Two bosons in a harmonic trap with a dimple, in one dimension

Two bosons (ħ = m = 1) move in the continuum on the whole line, in the potential v(x) = 0.25x² − 2 exp(−x²). They have the Gaussian repulsion w(r) = 4 exp(−r²). E is the lowest level, and E′ the second level.

Bounds, including those on v, orbital energies and Onsager's cost, are rounded outwards (lower ones down, upper ones up). Tabulated gaps come from the printed numbers.

Cutting the line at ±6 with Neumann conditions can only lower E, and v ≥ 8.999 outside. With one or two particles out there, their repulsion dropped and the rest bounded as below, the energy is at least −1.096 + 8.999 = 7.903 or 2 × 8.999 = 17.998. So a lower bound for |x| < 6 holds on the whole line, up to 7.903.

Inside the cuts, orbitals 1 to 5 have energies of at least −1.096, 0.389, 1.361, 2.128, 2.876. Dropping w gives E ≥ −2 × 1.096 = −2.192.

Onsager: w is positive definite, so the two particles with countercharges 0.7 and 0.7 at −0.75 and 0.75 have energy ≥ 0, self-terms included. In place of their repulsion, v gains 0.7w(|x + 0.75|) + 0.7w(|x − 0.75|), at a cost of ½(2 + 0.7² + 0.7²)w(0) + 0.49w(1.5) ≤ 6.167. The new levels inside the cuts give E ≥ 2 × 1.855 − 6.167 = −2.457, worse than dropping w.

A preliminary trial state gives E ≤ −0.23. Bazley's inequality w ≥ P[P(w + c)⁻¹P]⁻¹P − c holds for any projection P and shift c > 0. If P keeps the orbital products with energy under the cutoff −0.23 + c, all others stay at or above −0.23, and a finite matrix gives the bound. For the orbitals (1,1) alone, ⟨w⟩ ≈ 2.640 would become 1/0.33032 − 1 ≈ 2.027 at c = 1. The cutoff 0.77 keeps (1,1), (1,2) and (1,3), where 1/(w + 1) ≈ [[0.330, 0, −0.121], [0, 0.388, 0], [−0.121, 0, 0.657]]. From unrounded entries and orbital energies, H becomes [[0.053, 0, 0.595], [0, 0.872, 0], [0.595, 0, 0.896]], which gives −0.255. The best trial state's main configurations in the first eight orbitals have these uncertified weights.
orbitals | energy | in that matrix's lowest state | in the best trial state
(1,1) | −2 × 1.096 = −2.192 | 0.7890 | 0.6837
(1,3) | −1.096 + 1.361 = 0.265 | 0.2110 | 0.2084
(2,2) | 2 × 0.389 = 0.778 | left out | 0.1043
(2,4) | 0.389 + 2.128 = 2.517 | left out | 0.0016
(1,5) | −1.096 + 2.876 = 1.780 | left out | 0.0013
(3,3) | 2 × 1.361 = 2.722 | left out | 0.0005
all others | – | under 0.0005 | 0.0002

Rayleigh–Ritz with walls at ±6 gives upper bounds, and gaps are relative to w's effect, 1.96.
c | cutoff | Neumann states | lower | upper | gap | time
1 | 0.77 | 3 | −0.26 | 0.09 | 18% | 40 ms
3 | 2.77 | 10 | −0.2354 | −0.2329 | 0.13% | 40 ms
7 | 6.77 | 32 | −0.23440 | −0.23375 | 0.033% | 40 ms
15 | 14.77 | 117 | −0.234178 | −0.234096 | 0.0042% | 60 ms
30 | 29.77 | 300 | −0.2341645 | −0.2341623 | 0.00011% | 0.13 s
So −0.2341645 ≤ E ≤ −0.2341623. Even without w, the enclosures of the orbital energies would leave a gap of 1.4×10⁻⁶. The trial state has ⟨w⟩ ≈ 1.12 and largest natural occupations 1.753, 0.212, 0.035, under 0.001.

The same method encloses the other states.
state | bound without w (inside the cuts) | main orbitals and weight | lower | upper | minus E
second level | −0.707 | (1,2), 56% | 0.6551779 | 0.6551800 | [0.8893402, 0.8893445]
third level | 0.265 | (1,3), 55% | 1.1727700 | 1.1727731 | [1.4069323, 1.4069376]

Other repulsions give:
w | E | E′ − E
0.4 exp(−r²) | [−1.93245, −1.93244] | [1.44956, 1.44958]
exp(−r²) | [−1.56326, −1.56325] | [1.38153, 1.38156]
2 exp(−r²) | [−1.01371, −1.01370] | [1.22881, 1.22883]
6 exp(−r²) | [0.16741, 0.16743] | [0.69028, 0.69032]